Ground-state phase diagram of the Ising model on the fluorite lattice

The infinite fluorite lattice has sites (0,0,0) of type A and (1,1,−1), (1,1,1) of type B, repeated with periods (2,2,0), (2,0,2) and (0,2,2), with metric R² = x² + y² + z². Each site has a spin σ = ±1, and H = Σ J σᵢσⱼ, counting each pair once, with couplings labelled by symmetry class.

class | R² | example | pairs per site
1 | 3 | (0,0,0) to (1,1,1), A–B | 8/3
2 | 4 | (−1,1,1) to (1,1,1), B–B | 2
3 | 8 | (−1,−1,1) to (1,1,1), B–B | 4
3′ | 8 | (0,0,0) to (2,2,0), A–A | 2

Bound the ground-state energy per site, E₀, for all real J₁, J₂, J₃ and J₃′.

With spatial averages C = ⟨σᵢσⱼ⟩, the energy per site is E = (8/3)J₁C₁ + 2J₂C₂ + 4J₃C₃ + 2J₃′C₃′. An inequality that holds in every state of a small cluster can be averaged over all the cluster's symmetry images. That makes it a linear constraint on these moments in any configuration, periodic or not. Below, a, b, c, … are the values on a cluster's sites, in order, and brackets give the classes of their pairs.

On the triangle a (0,0,0), b (2,2,0), c (1,1,1) [ac, bc in class 1; ab in 3′], ⟨(a+b−c)²⟩ = 3 − 4C₁ + 2C₃′ ≥ 1, as the sum is odd, so L₁ = 1 − 2C₁ + C₃′ ≥ 0.
On the triangle a (0,0,0), b (−1,−1,1), c (1,1,1) [ab, ac in 1; bc in 3], (b+c−a)² ≥ 1 gives L₂ = 1 − 2C₁ + C₃ ≥ 0.
On (0,0,0), (−1,1,1), (1,1,1) [ab, ac in 1; bc in 2], (b+c−a)² ≥ 1 gives L₃ = 1 − 2C₁ + C₂ ≥ 0.
On (1,−1,1), (−1,1,1), (1,1,1) [ac, bc in 2; ab in 3], (a+b−c)² ≥ 1 gives L₄ = 1 − 2C₂ + C₃ ≥ 0.
On the sites of L₁, (a+b+c)² ≥ 1 gives L₅ = 1 + 2C₁ + C₃′ ≥ 0.
On the sites of L₂, (a+b+c)² ≥ 1 gives L₆ = 1 + 2C₁ + C₃ ≥ 0.
On the sites of L₃, (a+b+c)² ≥ 1 gives L₇ = 1 + 2C₁ + C₂ ≥ 0.
On the centred tetrahedron a (0,0,0), b (2,2,0), c (1,1,1), d (2,0,2), e (0,2,2) [ac, bc, cd, ce in 1; ab, ad, ae, bd, be, de in 3′], ⟨(a+b−c+d+e)²⟩ = 5 − 8C₁ + 12C₃′ ≥ 1, so L₈ = 1 − 2C₁ + 3C₃′ ≥ 0.
On the centred tetrahedron a (−1,−1,−1), b (1,1,−1), c (0,0,0), d (1,−1,1), e (−1,1,1) [ac, bc, cd, ce in 1; ab, ad, ae, bd, be, de in 3], ⟨(a+b−c+d+e)²⟩ = 5 − 8C₁ + 12C₃ ≥ 1, so L₉ = 1 − 2C₁ + 3C₃ ≥ 0.
On a (0,0,0), b (−1,−1,1), c (1,−1,1), d (−1,1,1), e (1,1,1) [ab, ac, ad, ae in 1; bc, bd, ce, de in 2; be, cd in 3], ⟨(b+c+d+e−a)²⟩ = 5 − 8C₁ + 8C₂ + 4C₃ ≥ 1, so L₁₀ = 1 − 2C₁ + 2C₂ + C₃ ≥ 0.
On the sites of L₈, ⟨(a+b+c+d+e)²⟩ = 5 + 8C₁ + 12C₃′ ≥ 1, so L₁₁ = 1 + 2C₁ + 3C₃′ ≥ 0.
On the sites of L₉, ⟨(a+b+c+d+e)²⟩ = 5 + 8C₁ + 12C₃ ≥ 1, so L₁₂ = 1 + 2C₁ + 3C₃ ≥ 0.
On the sites of L₁₀, ⟨(a+b+c+d+e)²⟩ = 5 + 8C₁ + 8C₂ + 4C₃ ≥ 1, so L₁₃ = 1 + 2C₁ + 2C₂ + C₃ ≥ 0.
On a (1,1,−1), b (0,0,0), c (1,−1,1), d (−1,1,1), e (1,1,1) [ab, bc, bd, be in 1; ae, ce, de in 2; ac, ad, cd in 3], ⟨(a−b+c+d−e)²⟩ = 5 − 4C₁ − 6C₂ + 6C₃ ≥ 1, so L₁₄ = 2 − 2C₁ − 3C₂ + 3C₃ ≥ 0.
On the sites of L₁₄, ⟨(a+b+c+d−e)²⟩ = 5 + 4C₁ − 6C₂ + 6C₃ ≥ 1, so L₁₅ = 2 + 2C₁ − 3C₂ + 3C₃ ≥ 0.
On a (1,1,−1), b (0,0,0), c (2,2,0), d (1,−1,1), e (−1,1,1), f (1,1,1), g (2,0,2) [ab, ac, bd, be, bf, cf, dg, fg in 1; af, df, ef in 2; ad, ae, de in 3; bc, bg, cg in 3′; ag, cd, ce, eg in a further class 4, with R² = 11], ⟨(b+c+e+g−a−d−f)²⟩ = 7 − 12C₁ + 2C₂ − 2C₃ + 6C₃′ ≥ 1, so L₁₆ = 3 − 6C₁ + C₂ − C₃ + 3C₃′ ≥ 0.
On the sites of L₁₆, ⟨(a+b+c+d−e+f+g)²⟩ = 7 + 12C₁ + 2C₂ − 2C₃ + 6C₃′ ≥ 1, so L₁₇ = 3 + 6C₁ + C₂ − C₃ + 3C₃′ ≥ 0.

These, with the obvious 1 − C₃ ≥ 0 and 1 − C₃′ ≥ 0, enclose a polytope with 21 vertices. As E is linear, its least value at a vertex bounds E₀ from below.

vertex | k with Lₖ = 0 | C₁ | C₂ | C₃ | C₃′ | E
I | 1, 2, 3, 4, 14, 16 | 1 | 1 | 1 | 1 | (8J₁ + 6J₂ + 12J₃ + 6J₃′)/3
II | 3, 7, 10, 13 | 0 | −1 | 1 | 1 | 4J₃ + 2J₃′ − 2J₂
III | 4, 5, 6, 7, 15, 17 | −1 | 1 | 1 | 1 | (6J₂ + 12J₃ + 6J₃′ − 8J₁)/3
IV | 1, 2, 3, 8, 9, 10, 16 | 1/2 | 0 | 0 | 0 | 4J₁/3
V | 4, 8, 11 | 0 | 1 | 1 | −1/3 | (6J₂ + 12J₃ − 2J₃′)/3
VI | 4, 9, 12, 14, 15 | 0 | 1/3 | −1/3 | 1 | (2J₂ − 4J₃ + 6J₃′)/3
VII | 4, 8, 9, 11, 12, 14, 15 | 0 | 1/3 | −1/3 | −1/3 | (2J₂ − 4J₃ − 2J₃′)/3
VIII | 9, 10, 12, 13 | 0 | −1/3 | −1/3 | 1 | (6J₃′ − 2J₂ − 4J₃)/3
IX | 8, 9, 10, 11, 12, 13 | 0 | −1/3 | −1/3 | −1/3 | (−2J₂ − 4J₃ − 2J₃′)/3
X | 3, 7, 8, 10, 11, 13, 16, 17 | 0 | −1 | 1 | −1/3 | (12J₃ − 6J₂ − 2J₃′)/3
XI | 5, 6, 7, 11, 12, 13, 17 | −1/2 | 0 | 0 | 0 | −4J₁/3
XII | 1, 4, 8, 16 | 1/2 | 1 | 1 | 0 | (4J₁ + 6J₂ + 12J₃)/3
XIII | 2, 9, 14 | 1/2 | 1/3 | 0 | 1 | (4J₁ + 2J₂ + 6J₃′)/3
XIV | 1, 2, 8, 9, 14 | 1/2 | 1/3 | 0 | 0 | (4J₁ + 2J₂)/3
XV | 2, 3, 9, 10 | 1/2 | 0 | 0 | 1 | (4J₁ + 6J₃′)/3
XVI | 4, 5, 11, 17 | −1/2 | 1 | 1 | 0 | (6J₂ + 12J₃ − 4J₁)/3
XVII | 6, 12, 15 | −1/2 | 1/3 | 0 | 1 | (2J₂ + 6J₃′ − 4J₁)/3
XVIII | 5, 6, 11, 12, 15 | −1/2 | 1/3 | 0 | 0 | (2J₂ − 4J₁)/3
XIX | 6, 7, 12, 13 | −1/2 | 0 | 0 | 1 | (6J₃′ − 4J₁)/3
XX | 1, 4, 8, 14 | 1/2 | 2/3 | 1/3 | 0 | (4J₁ + 4J₂ + 4J₃)/3
XXI | 4, 5, 11, 15 | −1/2 | 2/3 | 1/3 | 0 | (4J₂ + 4J₃ − 4J₁)/3

Periodic structures realize these:
I: σ = +1 everywhere.
II: σ = −1 only where x + y + z ≡ 1 mod 4 (3-site cell).
III: σ = −1 on type A and σ = +1 on type B.
IV: σ = −1 only where x + y − z ≡ 0, 1, 7 mod 8 (6-site cell).
V: σ = +1 only where y ≡ 0 mod 4 (6-site cell).
VI: σ = +1 only where y ≡ 1 mod 4 (6-site cell).
VII: σ = −1 only where y ≡ 0, 1 mod 4 (6-site cell).
VIII: σ = −1 only at (1,1,1), (1,3,1), with periods (2,0,2), (2,0,−2), (0,4,0) (6-site cell).
IX: σ = −1 only where x + z ≡ 0 mod 4 (6-site cell).
X: σ = −1 only at (0,0,0), (1,3,1), (1,1,3), with periods (2,0,2), (2,0,−2), (0,4,0) (6-site cell).
XI: σ = −1 only where x + y − z ≡ 0, 3, 5 mod 8 (6-site cell).
XII: σ = +1 only at (0,0,0), with periods (4,0,0), (0,4,0), (0,0,4) (12-site cell).
XIII: σ = +1 only at (1,1,1), (1,1,3), with periods (4,0,0), (0,4,0), (0,0,4) (12-site cell).
XIV: σ = −1 only where x − z ≡ 0, 2 mod 8 (12-site cell).
XV: σ = −1 only at (1,1,1), (3,3,3), with periods (4,0,0), (0,4,0), (0,0,4) (12-site cell).
XVI: σ = +1 only at (0,0,0), (2,2,0), (0,2,2), with periods (4,0,0), (0,4,0), (0,0,4) (12-site cell).
XVII: σ = −1 only at (0,0,0), (2,2,0), (1,1,1), (2,0,2), (0,2,2), (1,1,3), with periods (4,0,0), (0,4,0), (0,0,4) (12-site cell).
XVIII: σ = −1 only where 3x + z ≡ 0, 2 mod 8 (12-site cell).
XIX: σ = −1 only at (1,1,1), (1,3,1), (3,3,1), (1,1,3), (3,1,3), (3,3,3), with periods (4,0,0), (0,4,0), (0,0,4) (12-site cell).
XX: σ = −1 only where 4x + z ≡ 0, 1, 3, 6, 9, 11, 12, 14 mod 16 (24-site cell).
XXI: σ = −1 only where 4x + z ≡ 0, 1, 2, 3, 4, 9, 10, 11 mod 16 (24-site cell).

As all 21 are realized, the bound is always exact. A realized vertex is a ground state wherever no adjacent vertex (in brackets) is lower, for example:
XIX: 2J₁ + 6J₃ ≥ 3J₂ (II), 3J₂ + 6J₃ ≥ 2J₁ (III), 2J₁ ≥ J₂ + 2J₃ (VIII), J₃′ ≤ 0 (XI), J₂ ≥ 0 (XVII).
XX: 2J₁ + J₂ + 4J₃ + 3J₃′ ≥ 0 (I), 2J₁ + J₂ + 4J₃ + J₃′ ≤ 0 (VII), J₂ + 4J₃ ≥ 0 (XII), J₂ + 2J₃ ≤ 0 (XIV).
XXI: J₂ + 4J₃ + 3J₃′ ≥ 2J₁ (III), 2J₁ ≥ J₂ + 4J₃ + J₃′ (VII), J₂ + 4J₃ ≥ 0 (XVI), J₂ + 2J₃ ≤ 0 (XVIII).

The last table starts from the box in which each moment has its own range, and admits the Lₖ by cluster size. It counts the region's vertices and those that a structure realizes. The searches whose results were kept took 0.1 s, with candidate clusters and inequalities already listed.

inequalities | vertices | realized | relative volume
none | 16 | 2 | 9.56
up to 3 sites | 9 | 3 | 1.79
up to 5 sites | 23 | 21 | 1.02
up to 7 sites | 21 | 21 | 1.00